Quantum bond vibrations in a C₁₂H₁₂⁻ skeleton with one six-membered ring

In a Su–Schrieffer–Heeger model without Coulomb terms, 13 π electrons in all, each of spin ½, move on 12 carbon atoms, bonded along 1–2–3–4–5–6–7–8–9–10–11–12–7. The one-electron matrix h has −t on each of the 12 bonds, and each t is the coordinate of its own untruncated oscillator, with the potential (t − 1)²/κ and the quantum ω. In units of an unstrained bond's hopping, κ = 1 and ω = 0.1. Enclose the ground energy E, counted from the free oscillators' zero-point energy.

Bounds are rounded outwards (lower ones down, upper ones up), and both terms of a bond's energy are rounded so as to lower it. The tables' gaps come from the printed numbers.

At t = 1, det(x + h) = (x − 1)²(x + 1)²(x² − 2)(x⁶ − 8x⁴ + 16x² − 2). The occupied Hückel levels are −2.158, −1.792, −1.414, −1.000, −1.000, −0.366, 0.366, the last singly, which before rounding give −15.093. A Lewis structure that doubles 1–2, 3–4, 5–6, 7–12, 8–9, at t = 2, gives E ≤ −5·3 = −15.

At any geometry the electrons' energy is at least −tr|X| + μ, with X = h − μ, and tr|X| ≤ tr(A + XA⁻¹X)/2 for every matrix A > 0. That is quadratic in the t's, so H lies above a set of softened harmonic oscillators. For μ = 0 and a diagonal A, each atom adds −A/2. A bond gains −ct², with c the mean of 1/A on its two atoms, and its ground energy is −c/(1 − κc) + (ω/2)(√(1 − κc) − 1).
A = 2.4, as in McClelland's bound, gives E ≥ −12·1.2 − 12(0.7143 + 0.0119) = −23.1144. Better, take A = 1.9 on the one atom with one bond, 2.4 on the ten atoms with two bonds and 2.8 on the one atom with three bonds:
one bond of type 1–2: c = 215/456, 1 − κc = 241/456, energy −0.8922 − 0.0137
eight bonds of type 2–2: c = 5/12, 1 − κc = 7/12, energy −0.7143 − 0.0119
three bonds of type 2–3: c = 65/168, 1 − κc = 103/168, energy −0.6311 − 0.0109
So E ≥ −(1·1.9 + 10·2.4 + 1·2.8)/2 − 1·0.9059 − 8·0.7262 − 3·0.642 = −22.9915.

From above, relaxing the bonds to t = 1 + κp, with p the bond order, moves the levels to −3.46, −2.92, −2.31, −1.70, −1.65, −0.67, 0.67, at an elastic cost of 4.841. From the unrounded levels, that determinant gives E ≤ −19.917, and mixing in states with one phonon and one electron–hole pair gives E ≤ −19.969 (20 ms). The tables give upper minus lower bound relative to the upper bound's gain over Hückel, here 4.876. The choice A = |X|, with μ at the Fermi level, makes the inequality exact at one geometry, but here μ lies on the half-filled level, so |X| is singular. The first two rows are worked above, and the last bound is a separate certificate with a full matrix A.
A | E ≥ | gap
a number | −23.1144 | 65%
by number of bonds | −22.9915 | 62%
optimized (50 ms) | −20.404 | 8.9%

The optimized A leaves frequencies of 0.12, 0.29, 0.41, 0.48, 0.52, 0.56, 0.62, 0.70, 0.71, 0.73, 0.75, 0.77 times ω. Against the determinant it loses 0.487, 45% of that in the potential's minimum and 55% in zero-point energy, while the phonon admixture gains 0.052. Uncertified:
bonds | relaxed t | mean t in the lower bound
1–2 | 1.84 | 1.83
2–3, 6–7 | 1.49 | 1.48
3–4, 5–6 | 1.66 | 1.66
4–5 | 1.59 | 1.57
7–8, 7–12 | 1.56 | 1.56
8–9, 11–12 | 1.70 | 1.69
9–10, 10–11 | 1.64 | 1.63

one change | range of relaxed t | E ≥, optimized A | E ≤ | gap
ω = 0.03 | as above | −20.212 | −19.934 | 5.7%
ω = 0.3 | as above | −20.897 | −20.059 | 17%
ω = 0.5 | as above | −21.333 | −20.135 | 24%
ω = 1 | as above | −22.304 | −20.286 | 39%
κ = 0.1 | 1.05 to 1.08 | −15.668 | −15.582 | 18%
κ = 0.2 | 1.10 to 1.16 | −16.204 | −16.070 | 14%
κ = 0.3 | 1.15 to 1.24 | −16.733 | −16.558 | 12%
κ = 1.2 | 1.58 to 2.02 | −21.460 | −20.944 | 8.8%
κ = 1.5 | 1.69 to 2.29 | −23.054 | −22.408 | 8.8%